Weighted clusters for the transverse-field Ising antiferromagnet on the frustrated bilayer kagome lattice, J = (0.8, 0.5, 1), h = 1.2

Spins 1/2 with Pauli matrices X, Y, Z sit on the infinite frustrated bilayer kagome lattice. Its 2D cell has six sites (A1 to A6), and A3(−1,1) is A3 shifted by (−1,1) cells. Each cell's 27 bonds form three symmetry classes:
class 1, J₁ = 0.8: A1–A3, A1–A3(−1,1), A1–A5, A1–A5(0,1), A2–A4, A2–A4(1,−1), A2–A6, A2–A6(1,0), A3–A5, A3–A5(1,0), A4–A6, A4–A6(0,1) (in a layer, making separate nets)
class 2, J₂ = 0.5: A1–A4, A2–A3, A5–A6 (rungs, making dimers)
class 3, J₃ = 1: A1–A2, A1–A2(−1,1), A1–A6, A1–A6(0,1), A2–A5, A2–A5(1,0), A3–A4, A3–A4(1,−1), A3–A6, A3–A6(1,0), A4–A5, A4–A5(0,1) (diagonals between the layers, making a connected net)
H = Σ J ZᵢZⱼ − h Σ Xᵢ counts each bond once, with h = 1.2. Bound the ground-state energy per site, e.

Bounds are rounded outwards (lower ones down, upper ones up). Unless stated otherwise, gaps and percentages come from the printed numbers.

Let z₁, z₂, z₃ be the means of ⟨ZZ⟩ over each class and x that of ⟨X⟩ over the sites. Then e = 1.6 z₁ + 0.25 z₂ + 2z₃ − 1.2 x. A site's X term anticommutes with its half of its bonds, of norm 3.85. Their squares add, so e ≥ −√(1.2² + 3.85²) ≥ −4.0327.

Any state bounds e from above. These repeat a unit along the given cell vectors, perhaps with commuting or disjoint gates on top, so that interval arithmetic can evaluate them on the infinite lattice.
optimized unit | repeated by | e ≤
six unentangled spins | (1,0) (0,1) | −1.5881
six spins with 27 commuting gates exp(−iθSᶻSᶻ), one a bond, in local axes | (1,0) (0,1) | −1.6368
one 12-site cluster | (1,0) (1,−2) | −1.6242
one 12-site cluster joined by one 4-site, two 3-site and one 2-site gate | (1,0) (1,−2) | −1.6405

For Anderson's cluster bound, spread one cell's total couplings, 9.6 for z₁, 1.5 for z₂, 12 for z₃ and −7.2 for x, over the matching terms in a cluster, to make an operator W. Averaged over its symmetry copies, ⟨W⟩ = 6e in the ground state, so e ≥ λ/6 for its lowest eigenvalue λ. The weights can be tuned, and other terms added with weights that cancel over equivalent places, since neither changes that average. These are six of 48 clusters tried with tuned weights, each the best trade-off of bound and simplicity in its size range, except III, picked as a weaker contrast:
I, a 5-site simplex: A1, A2, A4, A5, A6
II, a 5-site simplex with two of its 13 neighbours: A1, A2, A4, A5, A6, A5(1,0), A1(1,−1)
III, a tetrahedron with four of its ten neighbours: A1, A2, A3, A4, A5(1,0), A5(0,1), A6(1,0), A6(0,1)
IV, A1 with eight of its nine neighbours: A1, A3, A5, A5(0,1), A3(−1,1), A2, A6, A6(0,1), A2(−1,1)
V, a class-2 bond with its eight neighbours: A1, A4, A2, A3, A5, A6, A5(0,1), A6(0,1), A2(−1,1), A3(−1,1)
VI, a triangle with nine of its eleven neighbours: A1, A2, A4, A6, A3, A5, A6(0,1), A2(−1,1), A5(0,1), A3(−1,1), A4(1,−1), A1(1,−1)

The table has certified lower bounds on e, with the number of free weights in brackets. The gap is from a row's best bound to the best trial state's energy, relative to that energy's magnitude, 1.6405.
cluster | sites | bonds by class | equal weights | tuned weights | added pair terms | added three-site terms | gap | seconds
I | 5 | 4+2+4 | −2.0225 | −1.8132 (5) | −1.7998 (11) | −1.7945 (34) | 9.4% | 0.1
II | 7 | 5+2+6 | −1.9648 | −1.7880 (8) | −1.7679 (18) | −1.7526 (64) | 6.8% | 0.7
III | 8 | 6+4+6 | −3.4728 | −3.4580 (4) | −3.4579 (10) | −3.4579 (42) | 111% | 0.3
IV | 9 | 8+4+8 | −1.9730 | −1.7477 (5) | −1.7353 (17) | −1.7280 (82) | 5.3% | 2
V | 10 | 12+5+12 | −1.8034 | −1.7405 (4) | −1.7217 (10) | −1.7182 (33) | 4.7% | 2
VI | 12 | 14+6+14 | −1.9751 | −1.7384 (22) | −1.7181 (80) | not run | 4.7% | 43
On VI, tuned weights close 71% of the gap from −1.9751 and added pair terms 6.1%. The 7 sites of II beat the 8 of III by 1.7053.

Number the sites of V from 1 to 10. Each row's terms share its weight evenly.
for | terms | equal weight | mean in a ground state of that W | tuned weight
z₁ | 1–4, 1–5, 1–7, 1–10, 2–3, 2–6, 2–8, 2–9 | 6.4 | −0.410 | 6.64
z₁ | 3–6, 4–5, 7–10, 8–9 | 3.2 | −0.009 | 2.96
z₂ | 1–2 | 0.3 | 0.815 | 0.16
z₂ | 3–4, 5–6, 7–8, 9–10 | 1.2 | 0.276 | 1.34
z₃ | 1–3, 1–6, 1–8, 1–9, 2–4, 2–5, 2–7, 2–10 | 8 | −0.422 | 8.62
z₃ | 3–5, 4–6, 7–9, 8–10 | 4 | −0.039 | 3.38
x | 1, 2 | −1.44 | 0.402 | −4.47
x | 3, 4, 5, 6, 7, 8, 9, 10 | −5.76 | 0.804 | −2.73
Equal weights let z₃ be −0.422 on 1–3 but −0.039 on the equivalent 3–5. Tuning gives these two terms the weights 1.1 and 0.85, and both means become −0.281 in a mixture of the tuned W's lowest states. With these rounded weights, interval Cholesky factorization proves W ≥ −10.4429, so e ≥ −1.7405.

That optimum still tells apart operators that the lattice makes equivalent. Added terms equalize the sets (a), (b) and (c) in turn, each the best of up to four tried, using three of the six further free weights.
set | added terms | mean just before its turn | weight
(a) | Y₁Y₃, Y₁Y₆, Y₁Y₈, Y₁Y₉, Y₂Y₅, Y₂Y₇, Y₂Y₄, Y₂Y₁₀ | 0.168 | −1.28
(a) | Y₃Y₅, Y₄Y₆, Y₇Y₉, Y₈Y₁₀ | 0.297 | 1.28
(b) | X₁X₂ | 0.563 | −0.29
(b) | X₃X₄, X₅X₆, X₇X₈, X₉X₁₀ | 0.612 | 0.29
(c) | X₁X₃, X₁X₆, X₁X₈, X₁X₉, X₂X₅, X₂X₇, X₂X₄, X₂X₁₀ | 0.532 | 0.57
(c) | X₃X₅, X₄X₆, X₇X₉, X₈X₁₀ | 0.520 | −0.57
The eight earlier weights are now 7.82, 1.78, 0.05, 1.45, 7.37, 4.63, −4.27, −2.93. With this rounding, W ≥ −10.3312, so e ≥ −1.7219, a gain of 0.0186. With unrounded weights, the three steps bring 91%, 6% and 3% of the gain. The table's −1.7217 comes from a separate certificate, with all ten free weights tuned to seven decimals.

The best lower bound is the table's entry for VI with added pair terms, whose certificate isn't printed. So −1.7181 ≤ e ≤ −1.6405, which is 0.0524 to 0.1300 below the unentangled state's −1.5881.
uncertified mean | optimum of cluster VI | best trial state | difference × coefficient in e
z₁ | −0.2599 | −0.2581 | 0.0029
z₂ | 0.4275 | 0.4574 | 0.0075
z₃ | −0.2773 | −0.2787 | −0.0028
x | 0.7120 | 0.6538 | 0.0698
The last column adds up to 0.0774, which differs from cluster VI's gap of 0.0776 owing to rounding.

Retuning cluster V, without added terms, at other values of h gives these bounds, beside its uncertified means:
h | e ≥ | z₁ | z₂ | z₃ | x
0.45 | −1.2676 | −0.32 | 0.51 | −0.32 | 0.52
0.7 | −1.4080 | −0.30 | 0.51 | −0.31 | 0.60
0.95 | −1.5667 | −0.28 | 0.47 | −0.30 | 0.67
1.45 | −1.9273 | −0.24 | 0.37 | −0.26 | 0.77
1.7 | −2.1250 | −0.21 | 0.32 | −0.24 | 0.81
2.2 | −2.5459 | −0.18 | 0.23 | −0.21 | 0.87
Used as a trial state at another h, the original ground state has energy e + (−x)(h − 1.2), which can't be below that row's bound. Since e ≤ −1.6405, h = 2.2 gives x ≤ (−2.5459 + 1.6405)/(−1) ≤ 0.906 and h = 0.45 gives x ≥ (−1.2676 + 1.6405)/0.75 ≥ 0.497.